Sums of squares for the gap of a 5-state chain with a matrix-product ground state

On an infinite chain with the states |0⟩, |1⟩, |2⟩, |3⟩, |4⟩, Ω has amplitudes ⋯A(s₁)A(s₂)⋯, where
A(0) = [[0,0,2], [−1,0,0], [0,1,0]]
A(1) = [[0,2,0], [0,0,1], [−1,0,0]]
A(2) = [[3,0,0], [0,2,0], [0,0,3]]
A(3) = [[0,0,0], [3,0,0], [0,1,0]]
A(4) = [[1,0,0], [0,3,0], [0,0,1]]
In H = Σhᵢ, each h projects 2 adjacent sites on the kernel of their density matrix in Ω. Bound the bulk gap Δ.

All bounds are rounded outwards (lower ones down, upper ones up). The percentage after “at least” comes from the printed bounds, and is rounded down.

The entries of A(s₁)A(s₂) give the 2-site states that occur in Ω:
(1,1): −2|01⟩ − 2|10⟩ + 6|13⟩ + 9|22⟩ + 3|24⟩ + 3|42⟩ + |44⟩
(1,2): 2|00⟩ + 2|03⟩ + 4|12⟩ + 6|14⟩ + 6|21⟩ + 2|41⟩
(1,3): 6|02⟩ + 2|04⟩ + 2|11⟩ + 6|20⟩ + 2|40⟩
(2,1): −3|02⟩ − |04⟩ − |11⟩ − 2|20⟩ + 6|23⟩ + 9|32⟩ + 3|34⟩ − 3|40⟩ + 9|43⟩
(2,2): −2|01⟩ + |10⟩ + |13⟩ + 4|22⟩ + 6|24⟩ + 6|31⟩ + 6|42⟩ + 9|44⟩
(2,3): −2|00⟩ + 3|12⟩ + |14⟩ + 2|21⟩ + 6|30⟩ + 3|41⟩
(3,1): −|00⟩ + 3|03⟩ − 3|12⟩ − |14⟩ − 3|21⟩ − |30⟩ + 3|33⟩ − |41⟩
(3,2): 2|02⟩ + 3|04⟩ − 2|11⟩ + 3|20⟩ + 3|23⟩ + 2|32⟩ + 3|34⟩ + |40⟩ + |43⟩
(3,3): |01⟩ − 2|10⟩ + 9|22⟩ + 3|24⟩ + |31⟩ + 3|42⟩ + |44⟩
They span 9 of 25 dimensions. Products of length 2 span all 3×3 matrices and 3 sites have exactly 9 zero-energy states. So on any longer stretch those differ only by their end indices, and Ω is the infinite chain's only one. The range of h, split into the parts P that it does not mix, is the orthogonal complement, spanned by these vectors:
P₁: |00⟩ + |12⟩ − |14⟩ + |33⟩; 2|00⟩ + |03⟩ − |21⟩ + |30⟩ − |33⟩; 2|12⟩ + |14⟩ − 2|21⟩ − |41⟩; 2|03⟩ + |12⟩ − 2|14⟩ + |21⟩ − |33⟩ − |41⟩; |14⟩ − 2|21⟩ − |30⟩ − |33⟩ + 3|41⟩
P₂: |24⟩ − |42⟩; 2|01⟩ + |13⟩ − |24⟩ + |44⟩; |01⟩ + |10⟩ + |13⟩ + 3|31⟩ − 2|44⟩; |01⟩ − 6|10⟩ + |13⟩ − 2|22⟩ + 3|31⟩ + |42⟩ − |44⟩; 3|01⟩ − |10⟩ + |13⟩ − 3|22⟩ + 4|24⟩ − 3|31⟩ + 5|42⟩ − 2|44⟩
P₃: |02⟩ − |04⟩ − |20⟩ + |34⟩ + |40⟩; |04⟩ − |11⟩ − |23⟩ − |34⟩ + |43⟩; |04⟩ + |11⟩ − |20⟩ + |23⟩ + |32⟩ − |34⟩ + |40⟩ − |43⟩; 2|02⟩ + |04⟩ − 2|20⟩ − |40⟩; 2|23⟩ − 2|32⟩ − |34⟩ + |43⟩; |02⟩ − |04⟩ − 2|11⟩ + |23⟩ − 2|34⟩

The transfer map E(X) = ΣA(s)XA(s)ᵀ is [[10,4,4], [10,13,1], [1,2,10]] on X₁₁,X₂₂,X₃₃ and [[9,2,−2], [2,9,−1], [−2,2,10]] on X₁₂,X₂₃,X₃₁ (likewise transposed). From (x − 6)(x − 8)(x − 11)²(x − 19)(x² − 17x + 68)² = 0 its top eigenvalue is λ = 19, with left eigenvector L = diag(13, 11, 7) and right R = diag(4, 7, 2). The next in modulus is 11, so the correlation length is 1.83.

One site has density matrix [[197,0,0,−83,0], [0,414,0,0,0], [0,0,902,0,660], [−83,0,0,445,0], [0,0,660,0,759]]/2717. A single mode Σₓe^(ikx)(Oₓ − ⟨O⟩)Ω is orthogonal to Ω, so Δ is at most its energy f/S, where f and S are the Fourier sums over all x of ⟨O₀†HOₓ⟩ and of the connected Cₓ = ⟨O₀†Oₓ⟩. Cₓ and S come from unrounded values. The 9 best distinct bounds from the |s⟩⟨t| (all of these have ⟨O⟩ = 0), with k the best multiple of π/2 or π/3 for each O:
O | C₀, C₁, C₂ | f | k | S | Δ ≤
|0⟩⟨1| | 414/2717, 2/3971, −0.0000938 | 0.14800 − 0.070463 cos k | 0 | 0.14913 | 0.520
|0⟩⟨2| | 82/247, 0.0289, 0.0179 | 0.379 − 0.120 cos k | 0 | 0.475 | 0.546
|1⟩⟨4| | 69/247, 0.0230, 0.0148 | 0.3067 − 0.1062 cos k | 0 | 0.4060 | 0.494
|2⟩⟨0| | 197/2717, 0.0289, 0.0179 | 0.05750 − 0.01107 cos k | 0 | 0.2156 | 0.216
|2⟩⟨1| | 414/2717, 0.0497, 0.0292 | 0.1354 − 0.03179 cos k | 0 | 0.4015 | 0.259
|2⟩⟨3| | 445/2717, 0.0517, 0.0279 | 0.1445 − 0.03124 cos k | 0 | 0.3998 | 0.284
|3⟩⟨4| | 69/247, 0.0259, 0.0167 | 0.283 − 0.0921 cos k | 0 | 0.412 | 0.464
|4⟩⟨1| | 414/2717, 0.0230, 0.0148 | 0.183 − 0.0396 cos k | 0 | 0.279 | 0.514
|4⟩⟨3| | 445/2717, 0.0259, 0.0167 | 0.196 − 0.0355 cos k | 0 | 0.296 | 0.543
Optimizing a plane wave of one tensor B that replaces the A's on 1, 2, 3 sites (36, 180, 900 parameters, 7 s) gives Δ ≤ 0.0779, 0.0739, 0.0726 at k = 0.

Lower bounds. Let εₘ be the least nonzero level of m consecutive terms with open ends. Terms more than 1 apart commute, so their products are ≥ 0, and ‖h‖ ≤ 1. Squaring the block and adding its translates, as Knabe did, then gives Δ ≥ (mεₘ − 1)/(m − 1), which no length below makes positive. More flexibly, a semidefinite program makes Σᵢⱼhᵢhⱼ/(m − |i − j|) − γΣhᵢ/m + Y⊗1 − 1⊗Y ≥ 0 on the block, where Y acts on the excited states of m − 1 terms, within each class of strings that they connect. Over all translates Y cancels and only distant products are missing, so H² ≥ γH and Δ ≥ γ.
m | largest matrix | εₘ ≥ | unknowns in Y | γ | seconds
2 | 42 | 0.1321 | 51 | fails (≈ −0.46) | 0.07
3 | 209 | 0.0969 | 2301 | fails (≈ −0.0078) | 6

So Δ ≤ 0.0726, and none of these lower bounds is positive. The level ε₃ exceeds Δ by at least 33%. A ring of 6 sites has gap 0.0698 (uncertified).